The ground-state spin of spins 2 on a square gyrobicupola

All 16 sites have spin s = 2. H = Σ J Sᵢ·Sⱼ over 32 bonds:
J = 2 on the path 1–2–…–8, 1–8, 1–9, 1–16, 2–9, 2–13, 3–10, 3–13, 4–10, 4–14, 5–11, 5–14, 6–11, 6–15, 7–12, 7–15, 8–12, 8–16
J = 1 on 9–10, 9–12, 10–11, 11–12, 13–14, 13–16, 14–15, 15–16
Without diagonalizing, which total spin from 0 to 32 has the least energy E(S)? M is the total Sᶻ.

Bounds are rounded outwards (lower ones down, upper ones up). Differences and the percentage come from the printed bounds.

Lieb–Mattis fails on the loop 1–2–9–1, with its 3 antiferromagnetic bonds. A best collinear state turns 4, 8, 9, 11, 13, 15 down and frustrates 1–2, 1–16, 2–3, 3–10, 5–6, 5–14, 6–7, 7–12, for an energy −224 + 2×64 = −96 and |M| = 8. Others tie with it at |M| = 0 and 4.

S(A) sums the spins on the sites A, and a ⊗ b → c gives the sizes of two spins and of their sum. In a coupled state Sᵢ acts as gᵢS(A) (projection theorem), with g = 1 at first. Joining A to B adds the energy K times the product S(A)·S(B), where K = Σ J gᵢgⱼ over the bonds between them:
  Align S(1,5,10,12,13,15) to 12: g = 1/6.
  Align S(2,4) to 4: g = 1/2.
  Align S(3,9,14) to 6: g = 1/3.
  Align S(6,8) to 4: g = 1/2.
  Align S(7,11,16) to 6: g = 1/3.
  S(2,4) with S(3,9,14), 4 ⊗ 6 → 6: product (42 − 20 − 42)/2 = −10, K = 4×2×(1/3)×(1/2) = 4/3, energy −40/3; g scales by (20 − 10)/42 = 5/21 and 16/21.
  S(6,8) with S(7,11,16), 4 ⊗ 6 → 6: product (42 − 20 − 42)/2 = −10, K = 4×2×(1/3)×(1/2) = 4/3, energy −40/3; g scales by (20 − 10)/42 = 5/21 and 16/21.
  S(1,5,10,12,13,15) with S(2,3,4,9,14), 12 ⊗ 6 → 6: product (42 − 156 − 42)/2 = −78, K = 4×2×(5/42)×(1/6) + 4×2×(1/6)×(16/63) + 4×1×(1/6)×(16/63) = 2/3, energy −52; g scales by (156 − 78)/42 = 13/7 and −6/7.
  S(1…5,9,10,12,13,14,15) with S(6,7,8,11,16), 6 ⊗ 6 → 0: product (0 − 42 − 42)/2 = −42, K = 4×2×(5/42)×(13/42) + 4×2×(16/63)×(13/42) + 4×1×(16/63)×(13/42) = 26/21, energy −52.
So min E ≤ −2×40/3 − 2×52 = −392/3, with S = 0. A matrix-product state certifies E(0) ≤ −150.05. Any sector with a lower bound above that is out.

Split H − 8M into solvable pieces and their symmetry images, whose minima add up to a lower bound. M′ is a piece's own M:
  S(1,2,9)² − 4M′ is least at spin 1: 2 − 4×1 = −2 [8 images]
  S(9,11)·S(10,12) − 4M′ is least at 4 ⊗ 4 → 3: −14 − 4×3 = −26; likewise S(13,15)·S(14,16)
The pieces' fields total 2×4 = 8 on every site. Subtract the squares' s(s+1) terms, 144. The sum is −8×2 − 2×26 − 144 = −212, so at M = S, E(S) ≥ −212 + 8S. That reaches −150.05 at S ≈ 7.74, and excludes S ≥ 8.

A moment bound minimizes ⟨H⟩ requiring only ⟨O†O⟩ ≥ 0 for spin polynomials O of a given degree (at degree 3, scalars and vectors on connected sites), and that S² acts as S(S+1) in the moments used. Optimality adds two facts about a sector's lowest state: ⟨[H, Sᵢ·Sⱼ×Sₖ]⟩ = 0, and ⟨[O, [H, O]]⟩ ≥ 0 for O = Σ c Sᵢ·Sⱼ. Certified bounds on E(S) (costs are for S = 0), with a dash where one wasn't run:
S | multiplets | degree 1 (12 moments, <0.1 s) ≥ | degree 2 (518, 0.9 s) ≥ | + optimality (518, 1 s) ≥ | + degree 3 (3333, 20 s) ≥ | trial ≤
0 | 1.6×10⁸ | −192.01 | −157.31 | −156.01 | −153.28 | −150.05
1 | 4.6×10⁸ | −191.34 | −156.68 | −155.40 | −152.74 | −149.16
2 | 7.3×10⁸ | −190.01 | −155.35 | −154.10 | −151.52 | −147.46
3 | 9.3×10⁸ | −188.01 | −153.32 | −152.10 | −149.58 | –
4 | 1.1×10⁹ | −185.34 | −150.59 | −149.41 | – | –
5 | 1.1×10⁹ | −182.01 | −147.16 | – | – | –
6 | 1.1×10⁹ | −178.01 | −143.02 | – | – | –
7 | 1.0×10⁹ | −173.34 | −138.18 | – | – | –
The spins not listed are already excluded.

Degree 1 removes none; degree 2 removes S = 5, 6 and 7; optimality removes S = 4; degree 3 removes S = 3. E(0) is enclosed to 3.23 (2.2% of 150.05). The bounds don't decide among S = 0, 1 and 2. The trial energy for S = 1 is 0.89 above that for 0, and E(1) is enclosed to 3.58.

Uncertified, symmetrized ⟨Sᵢ·Sⱼ⟩ at S = 0 in the last relaxation (trial state in brackets), for one bond of each symmetry class: −2.42 (−2.20) on 1–2, −2.51 (−2.56) on 1–9, −4.27 (−4.12) on 9–10.